A renormalized lower bound for a spin-½ chain with XIZ, ZIX, XX and ZZ terms

Each site n ∈ ℤ has a spin ½, with Pauli matrices Xₙ, Yₙ, Zₙ, and

H = Σₙ [−XₙZₙ₊₂ − ZₙXₙ₊₂ − XₙXₙ₊₁ − 0.5 ZₙZₙ₊₁].

Bound the ground-state energy per site, e, by consistent marginals that a matrix-product tensor compresses.

Bounds are rounded outwards (lower ones down, upper ones up). Gaps come from the printed numbers.

Take the matrix-product state with A(↑) = [[25, −3], [−3, −12]] and A(↓) = [[12, 6], [6, −6]]. On the entries 11, 12, 22 of a symmetric M, its transfer map M → ΣAMAᵀ is [[769, −6, 45], [−3, −327, 0], [45, 0, 180]], with leading eigenvalue 772.43. Contracting with the fixed point [[0.929, −0.003], [−0.003, 0.071]] (shown rounded) on both sides gives ⟨XₙZₙ₊₂⟩ = 0.4952, ⟨ZₙXₙ₊₂⟩ = 0.4952, ⟨XₙXₙ₊₁⟩ = 0.6351 and ⟨ZₙZₙ₊₁⟩ = 0.4503, so e ≤ −1.8506. Bond dimension χ = 48 gives e ≤ −1.9037. The best product state found has −1.7808, which puts the correlation energy at about 0.1229. Gaps to −1.9037, in brackets below, are fractions of that.

Minimizing the energy over density matrices of a window whose left and right marginals agree gives e ≥ −2.271 on 3 sites (299%), −2.271 on 4 (299%), −1.934 on 5 (25%), −1.923 on 6 (16%) and −1.916 on 7 (10%), the last in 1 s.

Beyond six sites, keep only ω = (1⊗W⊗1)ρ(1⊗W⊗1)ᵀ, of side 4χ², where W sends the inner spins to the product of their matrices: ↑↑ → [[634, −39], [−39, 153]], ↑↓ → [[282, 168], [−108, 54]], ↓↑ → [[282, −108], [168, 54]], ↓↓ → [[180, 36], [36, 72]], and so on. If R and L multiply in one more spin's matrix on the right and on the left, the next length's ω′ ⪰ 0 has tr_right ω′ = (1⊗R)ω(1⊗R)ᵀ and tr_left ω′ = (L⊗1)ω(L⊗1)ᵀ. The true state meets all these conditions whatever the tensor, so each entry below is a lower bound on e. A column ends when it stalls, closes the gap or grows costly.

sites | side of ρ | the tensor above | a χ = 3 tensor with energy −1.8997 | a χ = 4 tensor with energy −1.9034
8 | 256 | −1.922 (15%), 0.2 s | −1.918 (12%), 0.5 s | −1.916 (10%), 3 s
12 | 4096 | −1.922 (15%), 0.3 s | −1.916 (10%), 1 s | −1.9084 (3.8%), 14 s
16 | 65536 | not run | −1.916 (10%), 2 s | −1.9082 (3.7%), 25 s
24 | 2²⁴ | not run | not run | −1.9082 (3.7%), 61 s

Compression leaves a gap of 0.0045 at best in this table, 2.7 times smaller than the 0.0123 of seven full sites. A random χ = 2 tensor gives −1.921 (14%) on 12 sites, which beats the tensor above there. Altogether −1.9082 ≤ e ≤ −1.9037. The lower bound comes from the table's entry for 24 sites and χ = 4, and the upper from the state with χ = 48, by separate certificates that are not printed.

uncertified mean | optimum on 24 sites, χ = 4 | a trial state of large χ
XₙZₙ₊₂ | 0.5629 | 0.5571
ZₙXₙ₊₂ | 0.5629 | 0.5571
XₙXₙ₊₁ | 0.5739 | 0.5802
ZₙZₙ₊₁ | 0.4169 | 0.4186